Making a bootstrap see the offset charge of a circuit of four Josephson junctions on three islands

Superconducting islands 1, 2 and 3 and the ground, 0, are joined by the junctions 1–3, 2–0, 2–3 (area 0.5, flux phase π) and 3–0. A junction of the default area, 1, has capacitance C and Josephson energy 0.5, in units of e²/2C. A further capacitance C joins each of 1–2 and 2–3. H = 4(n − g)ᵀc⁻¹(n − g) + V, where c is the capacitance matrix in units of C, nⱼ = −i ∂/∂φⱼ counts Cooper pairs, with no cut-off, the offset charges are g = (0.25, 0, 0.5), and
  V = −0.5 cos φ₂ − 0.5 cos φ₃ − 0.5 cos(φ₁ − φ₃) + 0.25 cos(φ₂ − φ₃).
Bound the ground energy E₀.

Bounds, including those on the charging energy, ε and the shift, are rounded outwards (lower ones down, upper ones up). Gaps and percentages come from the printed numbers.

Here c = [2, −1, −1; −1, 3.5, −1.5; −1, −1.5, 3.5], so the charging energy at g = 0 is 4n₁² + 4n₁n₂ + 4n₁n₃ + 2.4n₂² + 3.2n₂n₃ + 2.4n₃². With the offsets it is 4n₁² + 4n₁n₂ + 4n₁n₃ + 2.4n₂² + 3.2n₂n₃ + 2.4n₃² − 4n₁ − 2.6n₂ − 3.4n₃ + 1.35. With uⱼ = exp(iφⱼ), n − g has the same commutators as n, so squares alone can't prove more than the ground energy at g = 0. But charges are integers, which makes each of these products P nonnegative:
  n₁(n₁ − 1), n₂(n₂ − 1), n₃(n₃ − 1), (n₁ + n₂)(n₁ + n₂ − 1), (n₁ + n₃)(n₁ + n₃ − 1), (n₂ + n₃)(n₂ + n₃ − 1), (n₁ − n₃)(n₁ − n₃ + 1), (n₁ − n₂)(n₁ − n₂ − 1), (n₂ − n₃)(n₂ − n₃ + 1), (n₁ + n₂ + n₃)(n₁ + n₂ + n₃ − 1)

Subtracting
  0.8n₁(n₁ − 1) + 0.3n₃(n₃ − 1) + 0.3(n₁ + n₃)(n₁ + n₃ − 1) + 0.4(n₁ + n₂ + n₃)(n₁ + n₂ + n₃ − 1)
leaves the charging energy 2.5n₁² + 3.2n₁n₂ + 2.6n₁n₃ + 2n₂² + 2.4n₂n₃ + 1.4n₃² − 2.5n₁ − 2.2n₂ − 2.4n₃ + 1.35, which is at least 0.3066 for all real n. Its offset can only raise the energy, so E₀ ≥ 0.3066 + min ε, where ε is the local energy of any exp F under 2.5n₁² + 3.2n₁n₂ + 2.6n₁n₃ + 2n₂² + 2.4n₂n₃ + 1.4n₃² + V. Take
  F = 0.2 cos φ₂ + 0.24 cos φ₃ + 0.29 cos(φ₁ − φ₃) − 0.12 cos(φ₂ − φ₃)
  ∂₁F = −0.29 sin(φ₁ − φ₃)
  ∂₂F = −0.2 sin φ₂ + 0.12 sin(φ₂ − φ₃)
  ∂₃F = −0.24 sin φ₃ + 0.29 sin(φ₁ − φ₃) − 0.12 sin(φ₂ − φ₃)
  ε = −0.142185 − 0.00696 cos φ₁ − 0.09424 cos φ₂ − 0.1448 cos φ₃ − 0.123 cos(φ₁ − φ₃) + 0.0174 cos(φ₁ − φ₂) + 0.04 cos 2φ₂ + 0.0576 cos(φ₂ + φ₃) + 0.0724 cos(φ₂ − φ₃) + 0.04032 cos 2φ₃ + 0.0232 cos(φ₁ + φ₂ − φ₃) + 0.00696 cos(φ₁ − 2φ₃) − 0.0232 cos(φ₁ − φ₂ − φ₃) − 0.0192 cos(2φ₂ − φ₃) − 0.00576 cos(φ₂ − 2φ₃) + 0.054665 cos(2φ₁ − 2φ₃) − 0.0174 cos(φ₁ + φ₂ − 2φ₃) + 0.0072 cos(2φ₂ − 2φ₃)
A sum of squares proves ε ≥ −0.4, so E₀ ≥ −0.0934. On the charge states (0, −1, 1), (0, 0, 0), (0, 0, 1), (0, 1, 0), (0, 1, 1), (1, 0, 0),
  H = [2.15, 0.125, −0.25, 0, 0, 0; 0.125, 1.35, −0.25, −0.25, 0, 0; −0.25, −0.25, 0.35, 0.125, −0.25, −0.25; 0, −0.25, 0.125, 1.15, −0.25, 0; 0, 0, −0.25, −0.25, 3.35, 0; 0, 0, −0.25, 0, 0, 1.35],
and the vector (0.12, 0.19, 1, −0.06, 0.07, 0.22) gives E₀ ≤ 0.194.

Level L imposes ⟨O†O⟩ ≥ 0 on products of up to L of V's exponentials, or up to L − 1 and one charge, and ⟨O†PO⟩ ≥ 0 on products of up to L − 1. The duals are checked exactly. The gap is the distance to the best upper bound, relative to the shift E₀(g) − E₀(0) ≈ 0.306.

L | free moments | lower bound without P | with P | gap | seconds
1 | 38 | −0.27 | −0.05 | 0.66 | 0.07
2 | 340 | −0.1559 | 0.1476 | 0.012 | 9

A trial state with all |nⱼ| ≤ 9 gives E₀ ≤ 0.1513. At g = 0, the last bound without P and a similar trial state put E₀(0) in [−0.1559, −0.1547], so the shift lies in [0.3023, 0.3072]. At level 2 the heaviest term with P is about 1.0 O†PO, with P = n₁(n₁ − 1) and O ≈ 1 − 0.1u₁⁻¹u₃, rounded to tenths and without any smaller terms.

kept at level 2 (selected cases) | lower bound | part of the full gain
no P | −0.1559 | 0%
only ⟨P⟩ ≥ 0 | 0.0809 | 78.0%
only single islands' P | 0.0938 | 82.3%
only P = n₁(n₁ − 1) | −0.0420 | 37.5%
only P = n₂(n₂ − 1) | −0.1559 | 0%
only P = n₃(n₃ − 1) | 0.0397 | 64.4%
only P = (n₁ + n₂)(n₁ + n₂ − 1) | −0.0916 | 21.2%
only P = (n₁ + n₃)(n₁ + n₃ − 1) | −0.0878 | 22.4%
only P = (n₂ + n₃)(n₂ + n₃ − 1) | −0.0026 | 50.5%
only P = (n₁ + n₂ + n₃)(n₁ + n₂ + n₃ − 1) | −0.0466 | 36.0%
everything | 0.1476 | 100%

The last optimum without P has ⟨n⟩ = g, and its least ⟨P⟩ is ⟨n₃(n₃ − 1)⟩ = −0.21, which no integer charge allows.

As the first offset varies:

g₁ | E₀, from level 2 and a trial state
0 | [0.2480, 0.2507]
0.1 | [0.2051, 0.2081]
0.2 | [0.1555, 0.1591]
0.3 | [0.1527, 0.1565]
0.4 | [0.1948, 0.1977]